A Delsarte–Yudin test of the axes through an eigenspace embedding of the affine polar graph VO⁺(4, 3) as a ground state of 1/r² on ℝP³¹

N = 81 undirected axes in ℝ³² act as classical particles. Two at an angle θ have the distance r = sin θ. The energy E sums 1/r² over all 3240 pairs, and E₀ is its minimum. The candidate is the axes through the vertices of the affine polar graph VO⁺(4, 3), which is distance-regular with intersection array {32, 18; 1, 12}, projected on the eigenspace 5 of its adjacency matrix and normalized.

Bounds are rounded outwards (lower ones down, upper ones up). Unlike other decimals, differences from a bound (also as percentages) use its printed value.

A vertex has 32, 48 others at graph distances 1, 2. The eigenvalue equation for the inner products t_i at distance i reads 32t₁ = 5, 1 + 13t₁ + 18t₂ = 5t₁, so they are 5/32, −1/8. Their squares sum to 81/32 over all vertices, which confirms the dimension 81/(81/32) = 32. For axes these inner products are squared.

With t = cos²θ, a pair has f(t) = 1/(1 − t). The zonal polynomials of ℝP³¹ are P₁ = (32t − 1)/31, P₂ = (408t² − 68t + 1)/341, P₃ = (3648t³ − 1368t² + 108t − 1)/2387, … Decimals are calculated from unrounded values, and then rounded.
t | partners n | f | P₁ | P₂ | P₃
1/64 | 48 | 64/63 | −1/62 | 19/174592 | 215/1396736
25/1024 | 32 | 1024/999 | −7/992 | −1763/1441792 | 0.00036632
So E/N = ½ Σ n f = 285184/6993. The candidate's structure factors S_k = 1 + Σ n P_k are S₁ = 0, S₂ = 0.96609, S₃ = 1.0191, so it's a 1-design. Any configuration's S_k are sums of squares, and for h = Σ c_k P_k,
2E/N = 81c₀ − h(1) + Σ n (f − h) + Σ_(k≥1) c_k S_k.
A bound needs h ≤ f and c₁, c₂, … ≥ 0.

Interpolating f at its own 1/64, 1/64, 25/1024, 25/1024 gives Newton coefficients 64/63, 4096/3969, 1.05782376, 1.08429583, and h = 1.03441649 + 1.16438438 P₁ + 1.17350669 P₂ + 0.709488524 P₃. It proves E₀/N ≥ 39.8529, and misses the candidate by (c₂S₂ + c₃S₃)/2 ≈ 0.928.

With S₁ = 0 the 80 partners have the mean t = 49/2560, so Jensen's inequality suggests a tangent nearby. At t = 1/50, f = 50/49 and f′ = 2500/2401, so the tangent is h = 19825/19208 + (19375/19208) P₁. The slack f − h = (2500/2401)(t − 1/50)²/(1 − t) is nonnegative on [0, 1). Hence E₀/N ≥ (81c₀ − h(1))/2 = (81 × 19825/19208 − 100/49)/2, and
40.780534 ≤ E₀/N ≤ 40.781353.

These bounds differ by 0.000819, which is 0.14% of the 0.598 saved over random positions. Of the slack, 59.4% comes from t = 1/64 and 40.6% from t = 25/1024. The best of 25 numerical descents stops 0.0011 per particle above the candidate, so its optimality is left open here.